⁵⁵Ca in the f7/2–p3/2–p1/2–f5/2 shell model with a Gaussian force, spin 1/2

⁵⁵Ca is modelled as 15 neutrons outside an inert ⁴⁰Ca core, in the finite basis of the orbits 0f7/2, 1p3/2, 1p1/2 and 0f5/2 at ε = 0, 2.1, 4 and 6.5 MeV. They interact only through the force v exp(−r₁₂²/(0.8 b)²), for oscillator orbitals of length b, with v = −40 MeV in spin singlets and 8 MeV in triplets. Bound E, the lowest of the 107 levels with spin I = 1/2.

Bounds are rounded outwards (lower ones down, upper ones up). Gaps come from the printed numbers.

Some diagonal elements of the interaction V, in MeV:
p3/2–p3/2, J = 0, 2: −1.52, −0.36
p3/2–p1/2, J = 1, 2: 0.15, −0.87
p3/2–f5/2, J = 1…4: 0.20, −0.05, 0.01, −0.56
p1/2–p1/2, J = 0: −0.69
p1/2–f5/2, J = 2, 3: −0.49, 0.06
f5/2–f5/2, J = 0, 2, 4: −1.25, −0.37, −0.13
Between J = 0 pairs in f7/2, p3/2, p1/2, f5/2, V ≈ [−1.78, −0.67, −0.50, −1.81; −0.67, −1.52, −1.18, −0.61; −0.50, −1.18, −0.69, −0.39; −1.81, −0.61, −0.39, −1.25].

Average over all determinants of (f7/2)⁸ (p3/2)⁴ (p1/2)² (f5/2)¹. Pair counts times means of the unrounded V are 28·(−0.302) for f7/2–f7/2, 32·(−0.180) for f7/2–p3/2, 16·(−0.194) for f7/2–p1/2, 8·(−0.344) for f7/2–f5/2, 6·(−0.555) for p3/2–p3/2, 8·(−0.490) for p3/2–p1/2, 4·(−0.191) for p3/2–f5/2, 1·(−0.686) for p1/2–p1/2 and 2·(−0.171) for p1/2–f5/2. With Σε = 22.9, this centroid, taken without regard to spin, is −6.21.

H is the sum over 105 pairs of V + (ε₁ + ε₂)/14, whose lowest eigenvalues are at least −3.698 (J = 0), −2.234 (J = 2), −1.521 (J = 4) and −1.281 (J = 0). So E ≥ 105·(−3.698) ≥ −388.29. By Sasaki's bound one pair state holds at most (15 − 1)/2 = 7 pairs, so filling the multiplets gives E ≥ 7·(−3.698) + 35·(−2.234) + 63·(−1.521) ≥ −199.90.

Minimizing ⟨H⟩ over two-body density matrices that obey necessary conditions gives a lower bound. Coupled to good angular momentum, the matrix has 94 entries, with ⟨I²⟩ = 3/4. D, Q and G require ⟨O†O⟩ ≥ 0 for O = aa, a†a† and a†a, and T1 and T2 require ⟨O†O + OO†⟩ ≥ 0 for a†a†a† and a†a†a, in blocks labelled by the rank of O. Where a row's optimum clearly violates a block not yet imposed, one is named.
conditions | blocks, largest size | E ≥ | gap | violated eigenvalue | time
D | 7, 8 | −263.36 | 6364% | G(1): −12 | 40 ms
DQ | 14, 8 | −20.08 | 371% | G(1): −0.89 | 50 ms
DG | 15, 13 | −8.54 | 87% | Q(0): −0.32 | 0.1 s
DQG | 22, 13 | −7.57 | 63% | T1(9/2): −0.019 | 0.1 s
+T1 | 31, 28 | −7.43 | 60% | T2(1/2): −0.014 | 0.3 s
+T2 | 41, 89 | −7.25 | 55% | – | 3 s
From above, diagonalization (1,651 states, 0.8 s) gives −5.00. So −7.25 ≤ E ≤ −5.00 MeV, with the lower bound from the +T2 row, whose own certificate isn't printed. Gaps to that upper bound are shares of 4.06 MeV, the depth of V's lowest eigenvalue.

In the trial state, the DQG certificate's squares make up its gap of 2.57 MeV (G 78%, Q 19%, D 3%). Of its 8 G blocks, these matter most. Listed, from unrounded values, are the lowest eigenvalue at the DQ optimum, the MeV lost if the block is dropped, its squares' value in the trial state, and the main transitions in its leading square.
block | eigenvalue | loss | value | transitions
(1) | −0.89 | 1.6 | 0.80 | 67% f5/2→f7/2, 15% f7/2→f7/2, 5% p1/2→p3/2
(3) | −0.82 | 0.15 | 0.91 | 33% f7/2→f7/2, 16% p1/2→f7/2, 10% f5/2→f7/2
(2) | −0.82 | 0.12 | 0.26 | 63% f5/2→f7/2, 19% f5/2→p3/2, 7% f5/2→p1/2
(4) | −0.56 | 0.020 | 0.01 | 69% f5/2→f7/2, 29% f5/2→p3/2
(5) | −0.75 | 0.0058 | 0.02 | 49% f7/2→f7/2, 28% p3/2→f7/2, 22% f7/2→p3/2

The orbits' occupations (uncertified), and the number of pairs in the fullest J = 0 state:
optimum | f7/2 | p3/2 | p1/2 | f5/2 | pairs
DQ | 6.74 | 3.40 | 1.41 | 3.45 | 7.15
DQG | 7.89 | 3.93 | 1.94 | 1.24 | 1.21
+T1 | 7.84 | 3.92 | 1.88 | 1.35 | 1.30
+T2 | 7.85 | 3.90 | 1.83 | 1.42 | 1.34
diagonalization | 7.92 | 3.95 | 1.02 | 2.11 | 1.23

The lowest level of each of these spins, with the same H, has these two lower bounds and upper bound:
I | DQG | +T2 | E ≤
1/2 | −7.57 | −7.25 | −5.00
3/2 | −7.43 | −7.19 | −4.29
5/2 | −7.14 | −6.90 | −6.76
7/2 | −6.68 | −6.29 | −4.16
9/2 | −5.99 | −5.42 | −3.34
11/2 | −5.07 | −4.31 | −2.26
13/2 | −3.94 | −2.98 | −0.68
These figures can't order I = 1/2 or 3/2 against I = 5/2. Above the I = 5/2 level, I = 7/2 lies at 0.47 to 2.74, I = 9/2 lies at 1.34 to 3.56 and I = 11/2 lies at 2.45 to 4.64 MeV, and I = 13/2 lies above it too.